Casimir inequalities for a spin-½ Heisenberg strip with four sites, one square, three pentagons and one pendant spin per cell

Each cell n ∈ ℤ has spins aₙ, bₙ, cₙ and dₙ of length ½ (ħ = 1), and

H = Σₙ [aₙ·bₙ + aₙ·dₙ + aₙ·aₙ₊₁ + cₙ·aₙ₊₁ + cₙ·cₙ₊₁ + dₙ·cₙ₊₁].

Bound the ground-state energy per cell, e, in exact rationals by adding angular momenta.

Bounds and percentage ranges are rounded outwards (lower ends down, upper ends up). The gap and percentages come from the printed bounds.

Averaged over n, let x = ⟨aₙ·bₙ⟩, y = ⟨aₙ·dₙ⟩, z = ⟨aₙ·aₙ₊₁⟩, u = ⟨cₙ·aₙ₊₁⟩, v = ⟨cₙ·cₙ₊₁⟩ and w = ⟨dₙ·cₙ₊₁⟩, so that e = x + y + z + u + v + w. A block here is two groups of spins, with one coupling inside each and one between them. The pairs in a group of total length A add up to [A(A + 1) − Σs(s + 1)]/2, and groups of lengths A ≥ B have a scalar product in [−B(A + 1), AB]. A block's lowest level is a linear inequality on the means, and a linear program combines these.

Single bonds give x ≥ −3/4, y ≥ −3/4, z ≥ −3/4, u ≥ −3/4, v ≥ −3/4 and w ≥ −3/4, so e ≥ −3/4 − 3/4 − 3/4 − 3/4 − 3/4 − 3/4 = −9/2 = −4.5.

Blocks of three spins:
- a₂·(c₁ + b₂) ≥ −½×(1 + 1), so x + u ≥ −1 (the last optimum had −3/2).
- a₁·(d₁ + a₂) ≥ −½×(1 + 1), so y + z ≥ −1 (was −3/2).
- c₂·(c₁ + d₁) ≥ −½×(1 + 1), so v + w ≥ −1 (was −3/2).
Then e = (x + u) + (y + z) + (v + w) ≥ −1 − 1 − 1 = −3. An optimal point is x = −1/2, y = −1/2, z = −1/2, u = −1/2, v = −1/2, w = −1/2.

Blocks of four spins:
- a₁·(b₁ + d₁ + a₂) ≥ −½×(3/2 + 1), so x + y + z ≥ −5/4 (was −3/2).
- c₂·(c₁ + d₁ + a₃) ≥ −½×(3/2 + 1), so u + v + w ≥ −5/4 (was −3/2).
Then e = (x + y + z) + (u + v + w) ≥ −5/4 − 5/4 = −5/2 = −2.5. An optimal point is x = −5/12, y = −5/12, z = −5/12, u = −5/12, v = −5/12, w = −5/12. Such blocks of five or six gain nothing in x, y, z, u, v and w alone.

All two-group blocks of up to six among nine consecutive spins (ordered a₁, b₁, c₁, d₁, a₂, …), with 32 unknowns, give e ≥ −9/4 = −2.25 from 23 inequalities, a separate certificate that is not printed.

From above, take products of blocks in which two groups at full length are coupled to their least total spin. The projection theorem gives the moments, and a bond between blocks has their product. Periods of 1 and 2 cells were searched.
- Single spins, repeated every two cells: point a₁, c₁, d₁, b₂, d₂ up and b₁, a₂, c₂ down. Then x = −1/4, y = (1/4 − 1/4)/2 = 0, z = −1/4, u = −1/4, v = −1/4 and w = (−1/4 + 1/4)/2 = 0, so e ≤ −1.
- Pairs, repeated every cell: couple a₁ with b₁ to a singlet, so that ⟨a₁·b₁⟩ = −3/4; likewise d₁ with c₂. Then x = −3/4, y = 0, z = 0, u = 0, v = 0 and w = −3/4, so e ≤ −3/2 = −1.5.
- Up to five spins: nothing lower was found.

Numerically, locally translation-invariant density matrices on 11 spins certify e ≥ −1.977 (1 s for the best cluster tried), and a matrix-product state of bond dimension 32 certifies e ≤ −1.913 (1 s). The gap between the rational bounds −9/4 (from all two-group blocks) and −3/2 is 0.750, about 39% of |e| ≈ 1.913. By the numerical bounds, the rational lower bound's own error is 36 to 45% of that gap.

The matrix-product state has x = −0.565, y = −0.246, z = −0.171, u = −0.181, v = −0.213 and w = −0.537 (uncertified). Its excess over −5/2 is the sum of each inequality's slack times its multiplier:

inequality | slack | multiplier | product
x + y + z ≥ −5/4 | 0.268 | 1 | 0.268
u + v + w ≥ −5/4 | 0.319 | 1 | 0.319

These products, from the rounded means, add up to 0.587.

With coupling J on the w bonds, e = x + y + z + u + v + Jw. Keep to coupled pairs. Other blocks then matter too:
- c₂·(c₁ + a₃ + c₃) ≥ −½×(3/2 + 1), so u + 2v ≥ −5/4.
- a₂·(c₁ + b₂ + d₂ + a₃) ≥ −½×(2 + 1), so x + y + z + u ≥ −3/2.
- c₂·(c₁ + d₁ + a₃ + c₃) ≥ −½×(2 + 1), so u + 2v + w ≥ −3/2.

J | optimal x, y, z, u, v, w | e ≥
0 to 1/2 | −1/4, −3/4, −1/4, −1/4, −1/2, −1/4 | −2 − (1/4)J
1/2 to 4 | −3/4, −1/4, −1/4, −1/4, −1/4, −3/4 | −7/4 − (3/4)J